An exciton in a square quantum well

An electron and a hole with m_h/m_e = 1 lie between hard walls at z = 0 and 1. With p their relative momentum in the plane and r their distance, H = ½p² − 0.25∂²/∂z_e² − 0.25∂²/∂z_h² − 1/r, in effective atomic units. In the continuum, enclose E, the lowest level with L_z = 0 that is even about the midplane, measured from ½π².

Bounds are rounded outwards (lower ones down, upper ones up), with the costs Δ rounded down, and θ and the lowest K up. Percentages come from the printed bounds, and the one after “at most” is rounded up.

With ρ the distance in the plane, 1/r ≤ 1/ρ gives the two-dimensional level n = 1/2, E ≥ −2.

Subband n is sin(nπz). The next six pairs of electron and hole subbands of even parity, (2, 2), (1, 3), (3, 1), (3, 3), (2, 4) and (4, 2), cost 3, 4, 4, 8, 9 and 9 times ½π² more than the lowest, or at least Δ = 14.8, 19.7, 19.7, 39.4, 44.4 and 44.4. Hydrogen's ground state gives ⟨1/r⟩ ≤ √(2⟨K⟩) for the whole kinetic energy K. The ratio of that bound to K's excess over the threshold falls as K grows. So in the higher subbands it is greatest at their lowest K, about 19.8, where it's √39.6/14.8 ≤ θ = 0.43. So 0.57Δ is left after the attraction. Let V(ρ) be the elements of 1/r from the lowest subband, with V₁ the diagonal one. Keeping that subband alone, the planar well of depth V₁ bounds E from above. Completing a square with each higher subband's remaining cost gives the deeper well W = V₁ + ΣV²/(0.57Δ), which bounds it from below. The table shows three of the V. Its W sums five, unrounded, and charges the rest of the variance to the sixth Δ.
ρ | 1/ρ | V₁ | V to (2, 2) | V to (1, 3) | V to (3, 1) | variance of 1/r | W | 0.69/ρ + 0.48
0.04 | 25.0 | 8.02 | 3.2 | −1.7 | −1.7 | 41 | 10.7 | 17.7
0.06 | 16.7 | 6.84 | 2.5 | −1.3 | −1.3 | 20 | 8.28 | 12.0
0.1 | 10.0 | 5.41 | 1.6 | −0.87 | −0.87 | 6.7 | 5.96 | 7.38
0.2 | 5.00 | 3.63 | 0.73 | −0.40 | −0.40 | 1.1 | 3.73 | 3.93
0.4 | 2.50 | 2.19 | 0.23 | −0.13 | −0.13 | 0.092 | 2.20 | 2.21
0.5 | 2.00 | 1.82 | 0.14 | −0.082 | −0.082 | 0.036 | 1.82 | 1.86
0.8 | 1.25 | 1.20 | 0.048 | −0.028 | −0.028 | 0.0039 | 1.20 | 1.34
1 | 1.00 | 0.971 | 0.027 | −0.015 | −0.015 | 0.0012 | 0.971 | 1.17
2 | 0.500 | 0.496 | 0.0038 | −0.0022 | −0.0022 | 2.5e-5 | 0.496 | 0.825
The last column is proved to exceed W, so E ≥ −0.48 − 0.69²/(2·0.5²) ≥ −1.44. The mean squared separation along z is 1·(1/6 − 1/π²) ≈ 0.0653, so far out V₁ ≈ 1/ρ − 0.0327/ρ³.

Fine staircases put V₁'s level between −1.0582 and −1.0526, so E ≤ −1.0526. All the V² add up to the variance of 1/r in the lowest subband, so W's sum can stop after a few terms, with the remainder charged to the next Δ:
terms | next Δ | lower | gap/binding | seconds
0 | 14.8 | −1.1838 | 12% | 0.7
1 | 19.7 | −1.1577 | 10% | 0.7
2 | 19.7 | −1.1577 | 10% | 0.7
3 | 39.4 | −1.1284 | 7.2% | 0.7
5 | 44.4 | −1.1259 | 7.0% | 0.7
So one subband misses at most 7.0% of the binding energy, which is taken at the upper bound. The staircases' own error is 7.6% of the last gap.

The one-subband state has ⟨ρ⟩ ≈ 0.806 and ⟨V₁⟩ ≈ 1.72, and ⟨V²⟩/Δ is 0.24/14.8 ≈ 0.016 for (2, 2), 0.068/19.7 ≈ 0.0035 for (1, 3), 0.068/19.7 ≈ 0.0035 for (3, 1), 0.10/39.4 ≈ 0.0025 for (3, 3) and 0.025/44.4 ≈ 5.6e-4 for (2, 4) (uncertified).

Scaling the width, with each E measured from its own subband:
width | θ | lower | upper | gap/binding
0.3 | 0.13 | −1.4966 | −1.4857 | 0.73%
0.6 | 0.26 | −1.2757 | −1.2463 | 2.4%
0.8 | 0.35 | −1.1860 | −1.1380 | 4.2%
1 | 0.43 | −1.1259 | −1.0526 | 7.0%
1.2 | 0.52 | −1.096 | −0.982 | 12%